Stark shift of 5-fluoroisoxazole at 15 kV/cm

Treat 5-fluoroisoxazole (SMILES Fc1ccno1) as a rigid rotor with principal axes a, b and c, ignoring nuclear spin. Its calculated dipole (B3LYP/def2-SVPD) is 2.9 D along the b axis. With no angular momentum about the field, a state is a function of the field's direction n = (x, y, z) in the frame (a, b, c). In GHz, with its rounded rotational constants, a coupling of 0.5034 per D·kV/cm and L = −i n×∇ on the unit sphere,

H = 9.72 L_x² + 3.71 L_y² + 2.68 L_z² − 21.9y.

Bound its lowest eigenvalue E, and how well 15 kV/cm orients the dipole. All claims are about this model, not about experiment.

Bounds, including derived ones and any figure marked "at least", are rounded outwards (lower ones down, upper ones up). Gaps and percentages come from the printed bounds.

The field term alone gives E ≥ −21.9. To use the kinetic energy, take Barta's bound E ≥ min Hψ/ψ with ψ = exp(k·n). The linear part of this local energy is (12.4k_y − 21.9)y, when k_x = k_z = 0, and the rest is −9.72(n×k)_x² − 3.71(n×k)_y² − 2.68(n×k)_z². Cancelling the linear part, with k ≈ (0, 1.77, 0), proves E ≥ −30.4, worse than before. The better choice k = (0, 0.9, 0) has

Hψ/ψ ≈ −10.74y − 2.171x² − 7.873z².

Add 7.88(x² + y² + z² − 1), which is zero, and complete the squares:

5.709x² + 7.88(y − 0.6815)² + 0.0068z² − 11.54.

Done in exact fractions, this gives E ≥ −11.54.

From above, k = (0, 1.2, 0) has |⟨n⟩| = coth 2|k| − 1/(2|k|) = 0.59993, with |k| = 1.2000, and energy (0.59993/1.2000)(6.2·1.2² − 21.9·1.2). Hence E ≤ −8.67.

For a convergent ladder, keep the spherical harmonics up to J, and within the rest replace the field term by its minimum, −21.9. That lowers H and leaves only shell J + 1 coupled; higher shells lie above 2.68(J + 2)(J + 3) − 21.9. At J = 0 the coupled levels solve E = −21.9²/[3(−9.50 − E)], the rest of shell 1 lies at −15.51 and −8.47, and the bound is the least of all these.

J | lower | Ritz (upper) | gap/|E| | time
0 | −19 | 0 | 214% | 5 ms
1 | −10.6 | −7.8 | 32% | 5 ms
2 | −8.899 | −8.806 | 1.0% | 5 ms
3 | −8.8612 | −8.8592 | 0.023% | 6 ms
4 | −8.860654 | −8.860631 | 0.00026% | 8 ms
5 | −8.8606492 | −8.8606489 | 3.4×10⁻⁶% | 10 ms

So the exponentials miss E by 30% from below and 2.2% from above, and the ladder passes them at J = 1 and J = 2. Second-order perturbation theory, −(21.9²/12.4)/3 = −12.89, is too low by at least 4.0. Harmonic libration about the field, with quanta 10.83 and 20.63, gives half their sum less 21.9, or −6.17, too high by at least 2.6.

E is concave in the field, and its slope against the relative field is −21.9⟨cos⟩, for the angle between dipole and field. At 14.85 and 15.15 kV/cm it is at least −8.72391 and −8.99786, against at most −8.86064 midway. So (−8.72391 + 8.86064)/0.01 ≤ 21.9⟨cos⟩ ≤ (−8.86064 + 8.99786)/0.01, and for 5-fluoroisoxazole ⟨cos⟩ lies in [0.6243, 0.6266]. The next eigenvalue of this H, 6.39 above E without a field, lies in [1.603998, 1.604002] by the last row's matrices, which is 10.4646 to 10.4647 above it.

Gaps and ratios use the printed bounds unless stated. Intermediate decimals and uncertified values are each rounded from full precision. The comparisons with E use the table's best bounds, which are tighter than the worked exponentials'.